Four bosons in a harmonic trap with a dimple, in one dimension

Four bosons (ħ = m = 1) move in the continuum on the whole line, in the potential v(x) = 0.5x² − exp(−x²). They have the softened dipolar repulsion w(r) = 0.5/(r² + 0.5625)^(3/2). E is the lowest level, and E′ the second level.

Bounds, including those on v, orbital energies and Onsager's cost, are rounded outwards (lower ones down, upper ones up). Gaps and the percentage recovered come from the printed numbers.

Cutting the line at ±5 with Neumann conditions can only lower E, and v ≥ 12.499 outside. With one, two, three or four particles out there, their repulsion dropped and the rest bounded as below, the energy is at least 0.966 + 12.499 = 13.465, 0.104 + 2 × 12.499 = 25.102, −0.237 + 3 × 12.499 = 37.260 or 4 × 12.499 = 49.996. So a lower bound for |x| < 5 holds on the whole line, up to 13.465.

Inside the cuts, orbitals 1 to 5 have energies of at least −0.237, 1.118, 2.238, 3.282, 4.309. Dropping w gives E ≥ −4 × 0.237 = −0.948.

Onsager: w is positive definite, so the four particles with countercharges 0.8, 1, 1 and 0.8 at −1, −0.25, 0.25 and 1 have energy ≥ 0, self-terms included. In place of their repulsion, v gains 0.8w(|x + 1|) + w(|x + 0.25|) + w(|x − 0.25|) + 0.8w(|x − 1|), at a cost of ½(4 + 0.8² + 1² + 1² + 0.8²)w(0) + w(0.5) + 1.6w(0.75) + 1.6w(1.25) + 0.64w(2) ≤ 5.959. The new levels inside the cuts give E ≥ 4 × 1.738 − 5.959 = 0.993, recovering 60% of w's effect (about 3.25).

A preliminary trial state gives E ≤ 2.31. Bazley's inequality w ≥ P[P(w + c)⁻¹P]⁻¹P − c holds for any projection P and shift c > 0. If P keeps the orbital products with energy under the cutoff 2.31 + 6c, all others stay at or above 2.31, and a finite matrix gives the bound. Projected singly, the pairs in the orbitals (1,1,1,1), even or odd under exchange, would trade means for harmonic means:
pair | number | ⟨w⟩ | 1/⟨1/(w + 0.1)⟩ − 0.1
(1,1) even | 6 | 0.619 | 0.378
First order is about −0.948 + 6 × 0.619 ≈ 2.766. The cutoff 2.91 keeps six states and gives 1.777. The best trial state's main configurations in the first eight orbitals have these uncertified weights.
orbitals | energy | in that matrix's lowest state | in the best trial state
(1,1,1,1) | −4 × 0.237 = −0.948 | 0.8826 | 0.8226
(1,1,1,3) | −3 × 0.237 + 2.238 = 1.527 | 0.0933 | 0.1386
(1,1,2,2) | −2 × 0.237 + 2 × 1.118 = 1.762 | 0.0241 | 0.0348
(1,1,1,5) | −3 × 0.237 + 4.309 = 3.598 | left out | 0.0008
(1,2,2,3) | −0.237 + 2 × 1.118 + 2.238 = 4.237 | left out | 0.0004
(1,1,2,4) | −2 × 0.237 + 1.118 + 3.282 = 3.926 | left out | 0.0004
(1,1,4,4) | −2 × 0.237 + 2 × 3.282 = 6.090 | left out | 0.0004
all others | – | under 0.0005 | 0.0020

Rayleigh–Ritz with walls at ±5 gives upper bounds, and gaps are relative to w's effect, 3.25.
c | cutoff | Neumann states | lower | upper | gap | time
0.1 | 2.91 | 6 | 1.77 | 2.33 | 17% | 40 ms
0.5 | 5.31 | 16 | 2.16 | 2.32 | 4.9% | 40 ms
1 | 8.31 | 43 | 2.267 | 2.311 | 1.4% | 50 ms
2 | 14.31 | 204 | 2.2984 | 2.3065 | 0.25% | 0.097 s
3 | 20.31 | 611 | 2.3035 | 2.3059 | 0.074% | 0.27 s
At the fixed cutoff 14.31, c = 0.1 gives 2.2626, c = 1 gives 2.2929, c = 2 gives 2.2984 and c = 2.2 gives only the omitted states' 14.31 − 6 × 2.2 = 1.11. Altogether 2.3035 ≤ E ≤ 2.3059.

The same method encloses the other states.
state | bound without w (inside the cuts) | main orbitals and weight | lower | upper | minus E
second level | 0.407 | (1,1,1,2), 81% | 3.5162 | 3.5184 | [1.2103, 1.2149]
third level | 1.527 | (1,1,1,3), 59% | 4.2113 | 4.2138 | [1.9054, 1.9103]

Other repulsions give:
w | E | E′ − E
0.05/(r² + 0.5625)^(3/2) | [−0.58047, −0.58037] | [1.34283, 1.34302]
0.125/(r² + 0.5625)^(3/2) | [−0.04709, −0.04667] | [1.32246, 1.32327]
0.25/(r² + 0.5625)^(3/2) | [0.7952, 0.7964] | [1.28592, 1.28813]
0.75/(r² + 0.5625)^(3/2) | [3.584, 3.597] | [1.134, 1.160]